18 strictly correlated electrons in a three-dimensional harmonic dot

In continuous three-dimensional space, 18 electrons have the angle-averaged density ρ of oscillator orbitals of unit length. By radial nodes and angular momentum, the occupations are 1 in (0, 0), 3 in (0, 1), 5 in (0, 2), 1 in (1, 0), 7 in (0, 3) and 1 in (1, 1). Pairs at distance d repel with w = 1/d. V is the least mean repulsion of any plan, a joint distribution of the 18 positions with density ρ.

Bounds on V are rounded outwards (lower ones down, upper ones up), and percentages come from the printed numbers unless stated otherwise. Each ⟨1/r⟩_k is rounded up.

A simple plan puts electron k in the k-th concentric shell of unit charge, in a random direction. By Newton's theorem it sees the inner ones as central charges, so V ≤ Σ(k − 1)⟨1/r⟩_k ≤ 1·1.05 + 2·0.866 + 3·0.770 + 4·0.706 + 5·0.658 + 6·0.620 + 7·0.588 + 8·0.560 + 9·0.535 + 10·0.513 + 11·0.491 + 12·0.471 + 13·0.450 + 14·0.429 + 15·0.406 + 16·0.379 + 17·0.334 ≤ 74.3.

Upper bounds. The mean number N(r) within r is 1, 2, … at r = 0.841, 1.07, 1.23, 1.36, 1.47, 1.57, 1.66, 1.75, 1.83, 1.91, 2.00, 2.08, 2.17, 2.28, 2.39, 2.54, 2.76. Cut ρ into 1800 thin shells of equal weight, deal them into 100 equally likely configurations, optimize each one's angles and rotate it at random. Placing electrons at N(r) = t, 1 + t, 2 + t, … for 0 < t < 1 gives V ≤ 64.641, the zigzag t, 2 − t, 2 + t, 4 − t, 4 + t, … gives 64.598, and annealing the deal gives 64.583 (10 s).

Lower bounds. Suppose w ≥ g = u(r) + u(r′) + Σ_{l≤L} K_l(r, r′) P_l(cos θ) at all radii and mutual angles θ, where each kernel K_l is positive semidefinite. Summed over all pairs and self-pairs, its term is a sum of squared multipole moments, which average at least those of ρ (zero for l > 0). So V ≥ 17∫ρu + ½∬ρρK₀ − ½Σ∫ρK_l(r, r). A semidefinite program finds g in 20 radial splines, and interval arithmetic checks it everywhere, lowering it slightly where needed. Gaps to the best plan are relative to its repulsion:
L | unknowns | V ≥ | gap | time | g at r = r′ = 1.8
0 | 210 | 44.510 | 31% | 5 s | 0.278
1 | 420 | 59.145 | 8.4% | 8 s | 0.392 + 0.172 cos θ
2 | 630 | 62.478 | 3.3% | 7 s | 0.428 + 0.231 cos θ + 0.080 P₂
3 | 840 | 64.057 | 0.81% | 10 s | 0.455 + 0.282 cos θ + 0.141 P₂ + 0.054 P₃
4 | 1050 | 64.436 | 0.23% | 11 s | 0.467 + 0.307 cos θ + 0.174 P₂ + 0.081 P₃ + 0.025 P₄
6 | 1470 | 64.521 | 0.096% | 15 s | 0.474 + 0.321 cos θ + 0.194 P₂ + 0.100 P₃ + 0.041 P₄ + 0.010 P₅
8 | 1890 | no gain | 0.096% | 29 s | 0.474 + 0.321 cos θ + 0.194 P₂ + 0.100 P₃ + 0.041 P₄ + 0.010 P₅
Terms of g under 0.0005 in size are left out.

So 64.521 ≤ V ≤ 64.583. What follows is uncertified. In the best plan, multipole fluctuations account for 8% of the unrounded gap (l = 2), 4% (l = 3), 6% (l = 4) and 3% (l = 5). The rest is any other l, w − g on the plan's pairs, and discretization.

The bound's derivative approximates the Kantorovich potential v = δV/δρ; a trap −v would balance the repulsion. The last three columns are averages over the best plan, for an electron at r and for the count within r:
r | N(r) | ρ | v − v(3.2) | r² × outward force | distance to nearest neighbour | count's variance
0.48 | 0.20 | 0.42 | 4.81 | 0.19 | 1.5 | 0.2
0.7 | 0.59 | 0.39 | 4.60 | 0.57 | 1.5 | 0.2
1.2 | 2.76 | 0.37 | 3.85 | 2.67 | 1.4 | 0.7
1.4 | 4.33 | 0.36 | 3.46 | 4.01 | 1.5 | 0.7
1.6 | 6.33 | 0.34 | 3.03 | 5.56 | 1.5 | 0.7
1.8 | 8.65 | 0.30 | 2.60 | 7.17 | 1.5 | 0.9
1.9 | 9.86 | 0.27 | 2.38 | 7.93 | 1.6 | 2.0
2.1 | 12.20 | 0.20 | 1.94 | 9.35 | 1.6 | 2.4
2.2 | 13.26 | 0.17 | 1.73 | 10.01 | 1.6 | 2.1
2.5 | 15.74 | 0.081 | 1.14 | 11.73 | 1.7 | 1.0
2.9 | 17.40 | 0.022 | 0.446 | 13.38 | 2.0 | 0.2
3.2 | 17.83 | 0.0061 | 0 | 14.15 | 2.2 | 0.1

How closely the rounded series for g follow w at r = r′ = 1.8:
θ | w | L = 1 | L = 2 | L = 4 | L = 6
15° | 2.128 | 0.558 | 0.723 | 1.002 | 1.073
30° | 1.073 | 0.541 | 0.678 | 0.869 | 0.904
45° | 0.726 | 0.514 | 0.611 | 0.703 | 0.711
60° | 0.556 | 0.478 | 0.534 | 0.556 | 0.556
75° | 0.456 | 0.437 | 0.456 | 0.453 | 0.454
90° | 0.393 | 0.392 | 0.388 | 0.389 | 0.392
105° | 0.350 | 0.347 | 0.336 | 0.350 | 0.350
120° | 0.321 | 0.306 | 0.303 | 0.320 | 0.320
150° | 0.288 | 0.243 | 0.278 | 0.284 | 0.288
180° | 0.278 | 0.220 | 0.277 | 0.278 | 0.278

Each program's dual is a relaxed pair distribution. In any plan 18 + 2⟨Σ_{i<j} P_l(cos θ)⟩ is a mean square, but these distributions need to keep it nonnegative only for l ≤ L:
l | L = 1 | L = 2 | L = 4 | L = 6 | plan
1 | 0.3 | 0.03 | 0.05 | 0.04 | 0.04
2 | −131 | 1.3 | 0.3 | 0.2 | 0.4
3 | 44 | −128 | 3 | 4 | 4
4 | 124 | 126 | 1.6 | 2.4 | 2.0
5 | −12 | 10 | −43 | 0.7 | 0.9
6 | −63 | 95 | 105 | 30 | 38